A moment hierarchy for Fe₁₆ as an octagonal antiprism

All 16 sites are Fe³⁺ (s = 5/2). H = Σ J Sᵢ·Sⱼ over 32 bonds (model values, cm⁻¹):
J = 20 on 1–9, 1–10, 2–10, 2–11, 3–11, 3–12, 4–12, 4–13, 5–13, 5–14, 6–14, 6–15, 7–15, 7–16, 8–9, 8–16
J = 10 on 1–2, 1–8, 2–3, 3–4, 4–5, 5–6, 6–7, 7–8, 9–10, 9–16, 10–11, 11–12, 12–13, 13–14, 14–15, 15–16
It has 2.8×10¹² states and 32 site symmetries. Enclose its ground-state energy E₀.

Bounds are rounded outwards (lower ones down, upper ones up), and μ is rounded up. Gaps and percentages come from the printed bounds.

Luttinger–Tisza. The matrix J has det(x − J) = (x + 20)³(x − 60)(x² − 800)²(x⁴ − 2000x² − 32000x + 40000)². Its lowest eigenvalue is about −29.449 (2-fold), so J + μ ⪰ 0 for μ = 29.45. Then H + ½Σ μSᵢ² is a sum of squares, and E₀ ≥ −½Σ μ s(s+1) = −½(16×29.45×8.75) ≥ −2061.5. With s² instead, unentangled states have ⟨H⟩ ≥ −1472.5.

Or split H into solvable pieces and their symmetry images, and add up the minima. S(A) sums the spins on the sites A:
  5 S(1,2,10)² ≥ 5×(1/2)×(3/2) = 3.75 [16 images]
Pairs in several pieces get their full J: 2×10 = 20 on 1–9 (and pairs equivalent by symmetry). Subtract the squares' s(s+1) terms, 240×8.75 = 2100. So E₀ ≥ 16×3.75 − 2100 = −2040. Luttinger–Tisza's optimum would make 5 S(1,2,10)² ≈ 2.4, below its minimum.

Matrix-product states of spin 0 keeping 10, 30, 100 and 300 multiplets (26 s) certify E₀ ≤ −1697.6, −1725.5, −1733.1 and −1733.9. From below, minimize ⟨H⟩ over moments that obey ⟨O†O⟩ ≥ 0 for O in a growing span of operators, and two commutator conditions that any ground state meets. Quadratics are Sᵢ·Sⱼ, Sᵢ×Sⱼ and the symmetric traceless tensors SᵢᵃSⱼᵇ (also with i = j). Gaps are relative to the best trial energy, −1733.9:
  the identity and the 16 spins, which is Luttinger–Tisza with the best μ (8 moments, <0.1 s): E₀ ≥ −2061.5, gap 19%
  + quadratics on the 32 bonds (90 moments, <0.1 s): E₀ ≥ −1795.9, gap 3.6%
  + quadratics on 64 pairs within distance 2 (210 moments, 0.2 s): E₀ ≥ −1783.6, gap 2.9%
  + quadratics on all 120 pairs (284 moments, 0.4 s): E₀ ≥ −1777.7, gap 2.5%
  + ⟨[H, Sᵢ·Sⱼ×Sₖ]⟩ = 0 (284 moments, 0.3 s): E₀ ≥ −1776.5, gap 2.5%
  + ⟨[O†, [H, O]]⟩ ≥ 0 (284 moments, 1 s): E₀ ≥ −1770.2, gap 2.1%
  + Sᵢ(Sⱼ·Sₖ) and Sᵢ·Sⱼ×Sₖ on connected sites (1345 moments, 5 s): E₀ ≥ −1750.5, gap 0.96%
So −109.41 ≤ E₀/16 ≤ −108.36. Entanglement gains at least −1472.5 + 1733.9 = 261.4 cm⁻¹, and the enclosure's width, 16.6, is 6.4% of that.

The quadratics gain 283.8 in reaching −1777.7. That bound falls to −1812.6 (12% of the gain lost) without Sᵢ·Sⱼ, falls to −2002.1 (79% of the gain lost) without Sᵢ×Sⱼ and falls to −1778.3 (under 1% of the gain lost) without the tensors.

Uncertified mean ⟨Sᵢ·Sⱼ⟩ in the last relaxation (trial state in brackets), for 104 of the 120 pairs:
  distance 1: −1.72 (−0.52) on 16 pairs like 1–2, −4.61 (−5.16) on 16 pairs like 1–9
  distance 2: −2.96 (−4.04) on 16 pairs like 1–3, 4.23 (3.65) on 16 pairs like 1–11
  distance 3: 1.40 (0.35) on 16 pairs like 1–4, 0.08 (2.17) on 16 pairs like 1–12
  distance 4: 0.71 (3.09) on 8 pairs like 1–5
The pieces' gap of 18% arises as the trial state's unrounded correlations give 5 S(1,2,10)² ≈ 23 against 3.75.

With ⟨H⟩ at most the trial energy, quadratics and commutators certify that in any ground state ⟨Sᵢ·Sⱼ⟩, averaged over the 16 pairs like 1–2, is in [−4.77, 0.61], which leaves its sign open. Likewise S(S+1) ≤ 13.4, so the total spin is at most 3.